Freezing one spin at a time: a lower bound for a C₁₄H₁₄ dianion with one hexagon in the Hubbard model

The neutral parent is C₁₄H₁₄, with the SMILES [CH2]C(=C)C1=CC(=C)C(=C)C=C1C([CH2])=C. Its 14 carbons, numbered in that order, have one π orbital each, and the 14 bonds are 1–2–3, 4–5–6–7, 8–9, 10–11–12–13, 2–4, 4–11, 6–8, 8–10 and 12–14. The Hamiltonian is H = −t Σ hᵢⱼ + U Σ nᵢ↑nᵢ↓, where hᵢⱼ = Σσ (c†ᵢσ cⱼσ + h.c.) hops along a bond. Here t = 1 and U = 2, so energies are in units of t.

We bound E₀, the lowest energy of this finite lattice model with 16 π electrons, from below using only 14×14 matrices.

Bounds are rounded outwards (lower ones down, upper ones up), unless marked “about”. Gaps and percentages come from the printed numbers.

The Hückel levels are ±2.386, ±1.824, ±1.703, ±1.109, ±0.880, ±0.277 and 0 (twice), so 16 free electrons close a shell below a gap of 0.277. Minimizing the one-body part and the interaction separately gives about −12.36. From above, the best determinant found, with Sᶻ = 1, gives −7.277 and a matrix-product state of bond dimension 200 gives E₀ ≤ −7.910, a correlation energy of 0.633.

Every multiplet has a state with eight electrons of each spin. Write H = H↑ + H↓, where H↑ has the up spins' one-body terms and half of the interaction. The down electrons don't move in H↑ (a Falicov–Kimball model), so its minimum is found by freezing them on eight atoms, raising those by 1, and filling the lowest eight levels. H↓ has the same minimum. There are 3,003 patterns, in 827 symmetry classes, and all were bounded in interval arithmetic in 0.09 s. These are the lowest eight and the highest two. A bond is cut if just one of its ends holds a frozen electron.

frozen on | equivalent patterns | bonds cut | moving electrons there | energy ≥
{2, 4, 5, 6, 7, 8, 11, 12} | 2 | 7 | 3.12 | −4.6678
{2, 4, 5, 6, 8, 9, 10, 12} | 2 | 8 | 3.13 | −4.6582
{2, 4, 5, 7, 8, 10, 11, 12} | 2 | 8 | 3.16 | −4.6397
{2, 4, 5, 6, 7, 8, 10, 12} | 2 | 8 | 3.19 | −4.6045
{2, 4, 5, 6, 8, 9, 11, 12} | 2 | 7 | 3.20 | −4.6000
{1, 2, 4, 6, 8, 9, 10, 12} | 4 | 9 | 3.15 | −4.5742
{2, 5, 6, 7, 8, 9, 10, 12} | 1 | 8 | 3.23 | −4.5742
{2, 4, 5, 6, 7, 9, 10, 12} | 2 | 10 | 3.25 | −4.5681
{1, 2, 3, 7, 9, 10, 13, 14} | 2 | 7 | not unique | −3.5505
{1, 3, 5, 6, 7, 9, 13, 14} | 2 | 7 | not unique | −3.5453

With {2, 4, 5, 6, 7, 8, 11, 12} frozen, the filled levels are −1.639, −1.185, −1.124, −0.470, −0.414, 0 (twice) and 0.165, and the next is 1.000. Before rounding, the filled levels add up to the table's first energy, so E₀ ≥ 2×(−4.6678) = −9.3356. That closes 68% of the distance from −12.36 to the upper bound and leaves 225% of the correlation energy.

Nothing yet makes the frozen and the moving electrons share one density, as the two spins do at Sᶻ = 0 in any multiplet. Adding Σ wᵢ(nᵢ↑ − nᵢ↓) to H↑ and subtracting it from H↓ leaves H unchanged, and keeps the halves mirror images. A moving electron now pays wᵢ and a frozen one −wᵢ. The table gives mean densities per spin and atom for the pattern above, each rounded on its own, and tuned values of w, with w₁ = 0.

equivalent atoms | frozen | moving | trial state | w
1, 3, 13, 14 | 0 | 0.83 | 0.52 | 0
2, 12 | 1 | 0.36 | 0.52 | −0.17
4, 11 | 1 | 0.44 | 0.58 | −0.15
5, 10 | 1/2 | 0.54 | 0.62 | −0.13
6, 8 | 1 | 0.43 | 0.56 | −0.18
7, 9 | 1/2 | 0.55 | 0.67 | −0.04

lowest patterns now | bonds cut | filled levels' sum ≥ | Σw over the pattern | energy ≥
{1, 3, 4, 6, 8, 10, 12, 13} | 11 | −5.0638 | −0.81 | −4.2538
{1, 3, 4, 6, 10, 11, 12, 13} | 9 | −5.0337 | −0.78 | −4.2537
{1, 2, 3, 4, 6, 10, 12, 13} | 9 | −5.0530 | −0.8 | −4.2530
{1, 3, 4, 6, 7, 8, 12, 13} | 10 | −4.9710 | −0.72 | −4.2510
{1, 2, 5, 7, 8, 9, 11, 13} | 11 | −4.9609 | −0.71 | −4.2509
{1, 3, 4, 5, 8, 11, 12, 13} | 9 | −5.0300 | −0.78 | −4.2500

So E₀ ≥ 2×(−4.2538) = −8.5076, and the gap shrinks by 58%, to 94% of the correlation energy. For other U and electron numbers N the same steps give:

U | N | a lowest pattern at w = 0 | bonds cut | E₀ ≥ | with tuned w | E₀ ≤ (determinant)
−4 | 16 | {1, 3, 4, 6, 9, 10, 13, 14} | 13 | −40.801 | −40.569 | −38.132
0.5 | 16 | {2, 4, 5, 6, 7, 8, 11, 12} | 7 | −14.427 | −14.100 | −13.987
4 | 16 | {2, 4, 5, 6, 7, 8, 11, 12} | 7 | −3.586 | −2.485 | 0.001
8 | 16 | {2, 4, 5, 6, 7, 8, 11, 12} | 7 | 6.174 | 7.336 | 10.508
16 | 16 | {2, 4, 5, 6, 7, 8, 11, 12} | 7 | 23.422 | 24.274 | 27.493
2 | 14 | {1, 3, 4, 6, 9, 10, 12} | 14 | −11.808 | −11.808 | −10.272
2 | 18 | {1, 2, 4, 5, 6, 8, 10, 11, 12} | 5 | −6.155 | −4.879 | −3.984